Casimir inequalities for the spin-½ Heisenberg distorted diamond chain

Each cell n ∈ ℤ has spins aₙ, bₙ and cₙ of length ½ (ħ = 1), and

H = Σₙ [−4 (aₙ·bₙ + cₙ·aₙ₊₁) + bₙ·cₙ + 4 (aₙ·cₙ + bₙ·aₙ₊₁)].

Bound the ground-state energy per cell, e, in exact rationals by adding angular momenta.

Bounds and percentage ranges are rounded outwards (lower ends down, upper ends up), but a fraction's decimal after ≈ is rounded to the nearest. The gap and percentages come from the printed bounds.

Averaged over n, let x = ⟨aₙ·bₙ + cₙ·aₙ₊₁⟩/2, y = ⟨bₙ·cₙ⟩ and z = ⟨aₙ·cₙ + bₙ·aₙ₊₁⟩/2, so that e = −8x + y + 8z. A block here is two groups of spins, with one coupling inside each and one between them. The pairs in a group of total length A add up to [A(A + 1) − Σs(s + 1)]/2, and groups of lengths A ≥ B have a scalar product in [−B(A + 1), AB]. A block's lowest level, averaged over its images under the lattice's symmetries, is a linear inequality on the means, and a linear program combines these.

Single bonds give x ≤ 1/4, y ≥ −3/4 and z ≥ −3/4, so e ≥ −2 − 3/4 − 6 = −35/4 = −8.75.

Blocks of three spins:
- c₁·(a₁ + b₁) ≥ −½×(1 + 1), so y + z ≥ −1 (the last optimum had −3/2).
- a₂·(b₁ + c₂) ≥ −½×(1 + 1), so z ≥ −1/2 (was −3/4).
Then e = −8x + (y + z) + 7z ≥ −2 − 1 − 7/2 = −13/2 = −6.5. An optimal point is x = 1/4, y = −1/2, z = −1/2. Such blocks of four, five or six gain nothing in x, y and z alone.

All two-group blocks of up to six among seven consecutive spins (ordered a₁, b₁, c₁, a₂, …), with 12 unknowns, stay at −13/2.

From above, take products of blocks in which two groups at full length are coupled to their least total spin. The projection theorem gives the moments, and a bond between blocks has their product. Periods of 1, 2 and 3 cells were searched.
- Single spins, repeated every two cells: point a₁, b₁, c₂ up and c₁, a₂, b₂ down. Then x = 1/4, y = −1/4 and z = −1/4, so e ≤ −17/4 = −4.25.
- Pairs: nothing lower was found.
- Up to five spins, repeated every two cells: couple b₁ + c₂ (spin 1) with a₂ to total spin ½, pointing down, so that, for example, ⟨b₁·a₂⟩ = −1/2, ⟨bᶻ₁⟩ = −1/3 and ⟨aᶻ₂⟩ = 1/6; likewise b₂ + c₃ with a₃, pointing up. Then x = 1/18, y = −1/9 and z = −1/2, so e ≤ −41/9 ≈ −4.5556.

Numerically, weighted clusters of 13 spins certify e ≥ −5.740 (2 s for the best cluster tried), and a matrix-product state of bond dimension 32 certifies e ≤ −5.659 (0.8 s). The gap between the rational bounds −13/2 and −41/9 is 1.94, about 34% of |e| ≈ 5.659. By the numerical bounds, the rational lower bound's own error is 39 to 44% of that gap.

The matrix-product state has x = 0.208, y = −0.372 and z = −0.453 (uncertified). Its excess over −13/2 is the sum of each inequality's slack times its multiplier:

inequality | slack | multiplier | product
x ≤ 1/4 | 0.042 | 8 | 0.336
y + z ≥ −1 | 0.175 | 1 | 0.175
z ≥ −1/2 | 0.047 | 7 | 0.329

These products, from the rounded means, add up to 0.840.

With coupling J on the z bonds, e = −8x + y + 2Jz. The inequalities above give:

J | optimal x, y, z | e ≥
0 to 1/2 | 1/4, −3/4, −1/4 | −11/4 − (1/2)J
1/2 to 16 | 1/4, −1/2, −1/2 | −5/2 − J